Exactly solvable pieces for the mixed-spin (1/2, 3/2) Heisenberg model on the simplex-decorated martini lattice, J = (1, 1, 1/2, 1/2, 1)

Spins 1/2 (A sites) and 3/2 (B and C sites) sit on the infinite martini lattice with every site replaced by a fully connected group of sites, one for each of its bonds. Its 2D cell has twelve sites (A1 to A3, B1 to B6, C1 to C3), and C2(0,−1) is C2 shifted by (0,−1) cells. Each cell's 18 bonds form five symmetry classes:
class 1, J₁ = 1: A1–B1, A1–B3, A2–B2, A2–B4, A3–B5, A3–B6 (making three-site paths)
class 2, J₂ = 1: B1–B3, B2–B4, B5–B6 (making dimers)
class 3, J₃ = 1/2: C1–C2, C1–C3, C2–C3 (making triangles)
class 4, J₄ = 1/2: B1–B2, B3–B5, B4–B6 (making dimers)
class 5, J₅ = 1: A1–C2(0,−1), A2–C1, A3–C3(−1,0) (making dimers)
H = Σ J Sᵢ·Sⱼ counts each bond once, with ħ = 1. Bound the ground-state energy per site, e.

Decimal bounds are rounded outwards (lower ones down, upper ones up). Gaps and percentages come from the printed numbers.

Let cₖ be the mean of ⟨S·S⟩ over class k. The classes have 1/2, 1/4, 1/4, 1/4 and 1/4 bonds per site, so e = (1/2)c₁ + (1/4)c₂ + (1/8)c₃ + (1/8)c₄ + (1/4)c₅. An operator inequality on a small piece, averaged over its symmetry copies, constrains c₁, c₂, c₃, c₄ and c₅ in any state. Minimizing e under such constraints gives a lower bound. A piece's sites are numbered as listed, and a sum of spins shares its letter with its quantum number.

Single bonds allow −5/4 ≤ c₁, c₅ ≤ 3/4 for spins 1/2 and 3/2 and −15/4 ≤ c₂, c₃, c₄ ≤ 9/4 for spins 3/2 and 3/2, so e ≥ −45/16, with the optimum c = (−5/4, −15/4, −15/4, −15/4, −5/4).

Stars.
(a) On the two-arm star {B1, A1, B3}, K = S₂+S₃ and T = S₁+K give S₁·K = (1/2)T(T+1) − (1/2)K(K+1) − 15/8, with minimum −9/2 at (K, T) = (2, 1/2) (next −3 at (2, 3/2), then −5/2 at (1, 1/2)). Its bonds 1–2 (class 1) and 1–3 (class 2) give c₁ + c₂ ≥ −9/2, which the last optimum's −5 violates.
(b) On the two-arm star {B1, B2, B3}, K = S₂+S₃ and T = S₁+K give S₁·K = (1/2)T(T+1) − (1/2)K(K+1) − 15/8, with minimum −6 at (K, T) = (3, 3/2) (next −9/2 at (2, 1/2), then −7/2 at (3, 5/2)). Its bonds 1–3 (class 2) and 1–2 (class 4) give c₂ + c₄ ≥ −6, which the last optimum's −15/2 violates.
(c) On the three-arm star {A1, B1, B3, C2(0,−1)}, K = S₂+S₃+S₄ and T = S₁+K give S₁·K = (1/2)T(T+1) − (1/2)K(K+1) − 3/8, with minimum −11/4 at (K, T) = (9/2, 4) (next −9/4 at (7/2, 3), then −7/4 at (5/2, 2)). Its bonds 1–2, 1–3 (class 1) and 1–4 (class 5) give 2c₁ + c₅ ≥ −11/4, which the last optimum's −15/4 violates.
(d) On the three-arm star {C1, A2, C2, C3}, K = S₂+S₃+S₄ and T = S₁+K give S₁·K = (1/2)T(T+1) − (1/2)K(K+1) − 15/8, with minimum −27/4 at (K, T) = (7/2, 2) (next −21/4 at (5/2, 1), then −15/4 at (3/2, 0) and (7/2, 3)). Its bonds 1–3, 1–4 (class 3) and 1–2 (class 5) give 2c₃ + c₅ ≥ −27/4, which the last optimum's −35/4 violates.
By (a), (b), (c) and (d), e = (1/8)(c₁ + c₂) + (1/8)(c₂ + c₄) + (3/16)(2c₁ + c₅) + (1/16)(2c₃ + c₅) ≥ −9/16 − 3/4 − 33/64 − 27/64 = −9/4, now at c = (−3/4, −15/4, −11/4, −9/4, −5/4).

Simplices.
(e) On the triangle {A1, B1, B3}, T = S₁+S₂+S₃ gives S₁·S₂ + S₁·S₃ + S₂·S₃ = (1/2)T(T+1) − 33/8, with minimum −15/4 at T = 1/2 (next −9/4 at 3/2, then 1/4 at 5/2). Its bonds 1–2, 1–3 (class 1) and 2–3 (class 2) give 2c₁ + c₂ ≥ −15/4, which the last optimum's −21/4 violates.
(f) On the triangle {C1, C2, C3}, T = S₁+S₂+S₃ gives S₁·S₂ + S₁·S₃ + S₂·S₃ = (1/2)T(T+1) − 45/8, with minimum −21/4 at T = 1/2 (next −15/4 at 3/2, then −5/4 at 5/2). Its three bonds of class 3 give 3c₃ ≥ −21/4, which the last optimum's −33/4 violates.
By c₅ ≥ −5/4, (b), (c), (e) and (f), e = (1/8)c₅ + (1/8)(c₂ + c₄) + (1/8)(2c₁ + c₅) + (1/8)(2c₁ + c₂) + (1/24)(3c₃) ≥ −5/32 − 3/4 − 11/32 − 15/32 − 7/32 = −31/16, now at c = (−3/4, −9/4, −7/4, −15/4, −5/4).

Pieces with weighted inner bonds.
(g) On the tailed triangle {A1, C2(0,−1), B1, B3}, K = S₃+S₄, L = S₂+K and T = S₁+L give 2S₁·L + S₃·S₄ = T(T+1) − L(L+1) + (1/2)K(K+1) − 9/2, with minimum −25/4 at (K, L, T) = (0, 3/2, 1) and (1, 5/2, 2) (next −21/4 at (1, 3/2, 1) and (2, 7/2, 3)). Its bonds 1–3, 1–4 (class 1), 3–4 (class 2) and 1–2 (class 5), counted with their weights, give 4c₁ + c₂ + 2c₅ ≥ −25/4, which the last optimum's −31/4 violates.
(h) On the tailed triangle {B1, B2, A1, B3}, K = S₃+S₄, L = S₂+K and T = S₁+L give 4S₁·L + 3S₃·S₄ = 2T(T+1) − 2L(L+1) + (3/2)K(K+1) − 57/4, with minimum −99/4 at (K, L, T) = (1, 5/2, 1) and (2, 7/2, 2) (next −75/4 at (1, 3/2, 0) and (2, 5/2, 1)). Its bonds 1–3, 3–4 (class 1), 1–4 (class 2) and 1–2 (class 4), counted with their weights, give 7c₁ + 4c₂ + 4c₄ ≥ −99/4, which the last optimum's −117/4 violates.
(i) On the tailed triangle {C1, A2, C2, C3}, K = S₃+S₄, L = S₂+K and T = S₁+L give 4S₁·L + 3S₃·S₄ = 2T(T+1) − 2L(L+1) + (3/2)K(K+1) − 75/4, with minimum −93/4 at (K, L, T) = (1, 3/2, 0) and (2, 5/2, 1) (next −81/4 at (3, 7/2, 2)). Its bonds 1–3, 1–4, 3–4 (class 3) and 1–2 (class 5), counted with their weights, give 11c₃ + 4c₅ ≥ −93/4, which the last optimum's −97/4 violates.
By (b), (e), (g), (h) and (i), e = (61/616)(c₂ + c₄) + (1/44)(2c₁ + c₂) + (9/88)(4c₁ + c₂ + 2c₅) + (1/154)(7c₁ + 4c₂ + 4c₄) + (1/88)(11c₃ + 4c₅) ≥ −183/308 − 15/176 − 225/352 − 9/56 − 93/352 = −537/308, now at c = (−3/28, −99/28, −523/308, −69/28, −8/7).

Trial states give upper bounds.
Point the spins in a plane, with A1 at 0°, A2 at 150°, A3 at 330°, B1 at 90°, B2 at 255°, B3 at 255°, B4 at 60°, B5 at 75°, B6 at 240°, C1 at 330°, C2 at 210°, C3 at 90°, and turn them by 300° and 30° per cell along the two axes. Then c₁ = (3/8)cos 90° + (3/8)cos 105°, c₂ = (9/4)cos 165°, c₃ = (9/4)cos 120°, c₄ = (3/4)cos 165° + (3/2)cos 180° and c₅ = (3/4)cos 180°, so e ≤ −1.1980.
Put A3, B2, B3, B6, C1 and C2 down and A1, A2, B1, B4, B5 and C3 up in every cell. Then 3 of 6, 3 of 3, 2 of 3, 3 of 3 and 3 of 3 bonds are antiparallel, so c = (0, −9/4, −3/4, −9/4, −3/4) and e ≤ −9/8 = −1.125.
On each antiparallel bond, with i up and j down, now apply exp(−2iθ SˣᵢSʸⱼ), and write s = sin θ, u = cos θ. These gates commute, and a partner of spin S shortens a site's mean spin by u^(2S). Summing 2S over a site's partners gives m = 6 (A1, A2, A3, B1, B4, B6), 7 (B2, B3, B5, C3) and 4 (C1, C2). With g = uᵐ⁻¹, a gated bond's ⟨S·S⟩ is multiplied by gᵢgⱼ + s(gᵢ + gⱼ), and any other's by u^(2S) for each partner that its ends don't share:
  c₁ = (3/8)u⁶ − (3/8)u¹¹ − (3/8)su⁵ − (3/8)su⁶
  c₂ = −(9/4)u¹¹ − (9/4)su⁵ − (9/4)su⁶
  c₃ = (3/4)u² − (3/2)u⁹ − (3/2)su³ − (3/2)su⁶
  c₄ = −(3/4)u¹⁰ − (3/4)u¹¹ − (3/4)u¹² − (9/4)su⁵ − (9/4)su⁶
  c₅ = −(1/2)u⁸ − (1/4)u¹¹ − (1/2)su³ − (3/4)su⁵ − (1/4)su⁶
At s = 0.18, c ≈ (−0.0965, −2.6171, −1.0693, −2.6172, −0.8976) and e ≤ −1.3877.
Or isolate the bonds {A1, C2(0,−1)}, {A2, C1} and {A3, C3(−1,0)} and the bonds {B1, B3}, {B2, B4} and {B5, B6}, repeated in every cell. Rotation-averaged ground states make all other bonds vanish. So e ≤ (−3 × 5/4 − 3 × 15/4)/12 = −5/4 = −1.25.

Each row keeps the pieces above it, except in the last column. Gaps run from the exact fractions above to the −1.3877 of the gated state, relative to its magnitude.
pieces added | inequalities kept for these pieces (the strongest for each left side) | e ≥ | gap | e ≥ from these and single bonds
single bonds | 10 | −2.8125 | 103% | −2.8125
stars | 10 | −2.2500 | 62% | −2.2500
simplices | 2 | −1.9375 | 40% | −1.9375
pieces with weighted inner bonds | 22 | −1.7436 | 26% | −1.7621
The last column also rests on:
  for simplices, e = (1/8)c₄ + (1/4)c₅ + (1/4)(2c₁ + c₂) + (1/24)(3c₃) ≥ −15/32 − 5/16 − 15/16 − 7/32 = −31/16
  for pieces with weighted inner bonds, e = (7/128)c₂ + (45/704)c₅ + (9/128)(4c₁ + c₂ + 2c₅) + (1/32)(7c₁ + 4c₂ + 4c₄) + (1/88)(11c₃ + 4c₅) ≥ −105/512 − 225/2816 − 225/512 − 99/128 − 93/352 = −2481/1408
Of the inequalities kept in all rows together, 25 aren't printed above, as no bound in the table needs them.

So −1.7436 ≤ e ≤ −1.3877. The gated state leaves slack 0.7657 in (b), 0.9399 in (e), 1.4517 in (g), 3.1373 in (h) and 7.8973 in (i). Multiplied by 61/616, 1/44, 9/88, 1/154 and 1/88, that is 21%, 6%, 42%, 6% and 25% of the gap of 0.3559. With e ≤ −1.3877, the inequalities above force c₁ ≤ 0.702; c₂ ≤ −0.050; −1.750 ≤ c₃ ≤ 1.149; c₄ ≤ 0.558; c₅ ≤ 0.450.